Weighted clusters for the spin-1 Heisenberg model on a modulated diamond lattice, J = (0.5, 0.8, 1, 0.5)

Spins 1 sit on an infinite diamond lattice with a periodic pattern of couplings. Its 3D cell has four sites (A1 to A4), and A2(0,0,−1) is A2 shifted by (0,0,−1) cells. Each cell's eight bonds form four classes of equivalent bonds:
class 1, J₁ = 0.5: A1–A2(0,0,−1), A3–A4 (making dimers)
class 2, J₂ = 0.8: A1–A4(1,−1,0), A2–A3(1,0,0) (making dimers)
class 3, J₃ = 1: A1–A4(0,−1,0), A2–A3 (making dimers)
class 4, J₄ = 0.5: A1–A2, A3–A4(0,0,1) (making dimers)
At these couplings classes 1 and 4 are also equivalent to each other, but only symmetries that keep each class are used.
H = Σ J Sᵢ·Sⱼ counts each bond once, with ħ = 1. Bound the ground-state energy per site, e.

Bounds are rounded outwards (lower ones down, upper ones up). Unless stated otherwise, gaps and percentages come from the printed numbers.

Let c₁, c₂, c₃, c₄ be the means of ⟨S·S⟩ over each class. Then e = 0.25 c₁ + 0.4 c₂ + 0.5 c₃ + 0.25 c₄. Adding angular momenta shows c₂ + c₃ ≥ −3 on a two-arm star (A1, A4(0,−1,0), A4(1,−1,0)), c₁ + c₃ + c₄ ≥ −4 on a three-arm star (A1, A2, A2(0,0,−1), A4(0,−1,0)), c₂ + c₃ + c₄ ≥ −4 on a three-arm star (A1, A2, A4(0,−1,0), A4(1,−1,0)) and c₁ + c₂ + c₃ ≥ −4 on a three-arm star (A1, A2(0,0,−1), A4(0,−1,0), A4(1,−1,0)). Multiplying by 0.1, 0.1, 0.15 and 0.15 and summing gives e ≥ −1.9000.

Any state bounds e from above. These repeat a unit along the given cell vectors, perhaps with commuting or disjoint gates on top, so that interval arithmetic can evaluate them on the infinite lattice.
optimized unit | repeated by | e ≤
four unentangled spins | (1,0,0) (0,1,0) (0,0,1) | −1.4 + 10⁻⁶
four spins with 8 commuting gates exp(−iθSᶻSᶻ), one a bond, in local axes | (1,0,0) (0,1,0) (0,0,1) | −1.6064
two 10-site clusters | (2,0,−1) (1,−1,1) (0,1,1) | −1.5655
two 10-site clusters joined by six 3-site and one 2-site gate | (2,0,−1) (1,0,2) (0,1,0) | −1.6083

For Anderson's cluster bound, spread one cell's total couplings, 1 for c₁, 1.6 for c₂, 2 for c₃ and 1 for c₄, over the matching terms in a cluster, to make an operator W. Averaged over its symmetry copies, ⟨W⟩ = 4e in the ground state, so e ≥ λ/4 for its lowest eigenvalue λ. The weights can be tuned, and other terms added with weights that cancel over equivalent places, since neither changes that average. These are five of 36 clusters tried with tuned weights, each the best trade-off of bound and simplicity in its size range, except IV, picked as a weaker contrast:
I, A1 with its four neighbours and one further site: A1, A2(0,0,−1), A2, A4(0,−1,0), A4(1,−1,0), A1(1,0,0)
II, A1 with its four neighbours and two further sites: A1, A2(0,0,−1), A2, A4(0,−1,0), A4(1,−1,0), A1(−1,0,0), A1(1,0,0)
III, a class-2 bond with its six neighbours: A1, A4(1,−1,0), A1(1,0,0), A4(0,−1,0), A2(0,0,−1), A3(1,−1,0), A2, A3(1,−1,−1)
IV, a hexagon with two of its twelve neighbours: A1, A2(0,0,−1), A3(0,0,−1), A2(−1,0,−1), A1(−1,0,0), A4(0,−1,0), A2(−1,0,0), A1(−1,0,−1)
V, a class-3 bond with its six neighbours and two further sites: A1, A4(0,−1,0), A1(−1,0,0), A4(1,−1,0), A2(0,0,−1), A3(0,−1,0), A2, A3(0,−1,−1), A1(1,0,0), A4(−1,−1,0)

The table has certified lower bounds on e, with the number of free weights in brackets. The gap is from a row's best bound to the best trial state's energy, relative to that energy's magnitude, 1.6083.
cluster | sites | bonds by class | equal weights | tuned weights | added pair terms | added four-site terms | gap | seconds
I | 6 | 1+1+2+1 | −1.8136 | −1.7750 (1) | −1.7750 (4) | none free | 10% | 0.1
II | 7 | 1+2+2+1 | −1.9103 | −1.7736 (2) | −1.7725 (12) | none free | 10% | 0.4
III | 8 | 2+1+2+2 | −1.7750 | none free | none free | none free | 10% | 0.1
IV | 8 | 2+2+2+2 | −1.9391 | −1.9385 (1) | −1.9383 (2) | none free | 21% | 0.5
V | 10 | 2+2+3+2 | −1.8438 | −1.7557 (1) | −1.7520 (8) | not run | 8.9% | 20
On V, tuned weights close 37% of the gap from −1.8438 and added pair terms 1.6%. The 7 sites of II beat the 8 of IV by 0.1658.

Number the sites of V from 1 to 10. Each row's terms share its weight evenly.
for | terms | equal weight | mean in a ground state of that W | tuned weight
c₁ | 1–5, 2–6 | 1 | −1.292 | 1
c₂ | 1–4, 2–3 | 1.6 | −1.173 | 1.6
c₃ | 1–2 | 2/3 | −1.018 | 1.7
c₃ | 3–10, 4–9 | 4/3 | −1.676 | 0.3
c₄ | 1–7, 2–8 | 1 | −1.292 | 1
Equal weights let c₃ be −1.676 on 3–10 but −1.018 on the equivalent 1–2. Tuning gives these two terms the weights 0.15 and 1.7, and both means become −1.371 in a mixture of the tuned W's lowest states. For total Sᶻ = 0, 1, 2, 3, 4, W's lowest levels are −7.0227, −6.9821, −6.8951, −6.7528, −6.5422, and no other sector goes below the least of them. With these rounded weights, interval Cholesky factorization proves W ≥ −7.0228, so e ≥ −1.7557.

That optimum still tells apart operators that the lattice makes equivalent. Added terms equalize the sets (a), (b) and (c) in turn, each the best of up to four tried, using three of the seven further free weights.
set | added terms | mean just before its turn | weight
(a) | S·S on 3–7, 4–8 | −1.090 | 0.1
(a) | S·S on 7–9, 8–10 | −1.197 | −0.1
(b) | S·S on 1–3, 2–4 | 0.924 | 0.6
(b) | S·S on 1–9, 2–10 | 0.905 | −0.6
(c) | S·S on 3–5, 4–6 | −1.068 | 0.1
(c) | S·S on 5–9, 6–10 | −1.253 | −0.1
The five earlier weights are now 1, 1.6, 1.8, 0.2, 1. With this rounding, W ≥ −7.0089, so e ≥ −1.7523, a gain of 0.0034. With unrounded weights, the three steps bring 16%, 22% and 62% of the gain. The table's −1.7520 comes from a separate certificate, with all eight free weights tuned to seven decimals.

The best lower bound is the table's entry for V with added pair terms, whose certificate isn't printed. So −1.7520 ≤ e ≤ −1.6083, which is 0.2083 to 0.3520 below the unentangled state's −1.4. Quantum Monte Carlo on 1536 sites at temperature 1/20 gives an uncertified −1.6382 ± 0.0005, 79% of the way from the lower bound to the upper.
uncertified mean | optimum of cluster V | best trial state | difference × coefficient in e
c₁ | −1.1363 | −0.9663 | 0.0425
c₂ | −1.2391 | −1.2027 | 0.0146
c₃ | −1.3763 | −1.3212 | 0.0276
c₄ | −1.1363 | −0.9003 | 0.0590
The last column adds up to 0.1437, which is cluster V's gap.

Retuning cluster II, without added terms, at other values of J₂ gives these bounds, beside its uncertified means:
J₂ | e ≥ | c₁ | c₂ | c₃ | c₄
0.2 | −1.4438 | −1.17 | −0.85 | −1.55 | −1.17
0.4 | −1.5386 | −1.16 | −1.04 | −1.50 | −1.16
0.6 | −1.6504 | −1.15 | −1.19 | −1.44 | −1.15
1 | −1.9049 | −1.11 | −1.35 | −1.35 | −1.11
1.2 | −2.0429 | −1.09 | −1.41 | −1.30 | −1.09
1.6 | −2.3353 | −1.04 | −1.51 | −1.21 | −1.04
Used as a trial state at another J₂, the original ground state has energy e + (0.5 c₂)(J₂ − 0.8), which can't be below that row's bound. Since e ≤ −1.6083, J₂ = 1.6 gives c₂ ≥ (−2.3353 + 1.6083)/0.4 ≥ −1.818 and J₂ = 0.2 gives c₂ ≤ (−1.4438 + 1.6083)/(−0.3) ≤ −0.548.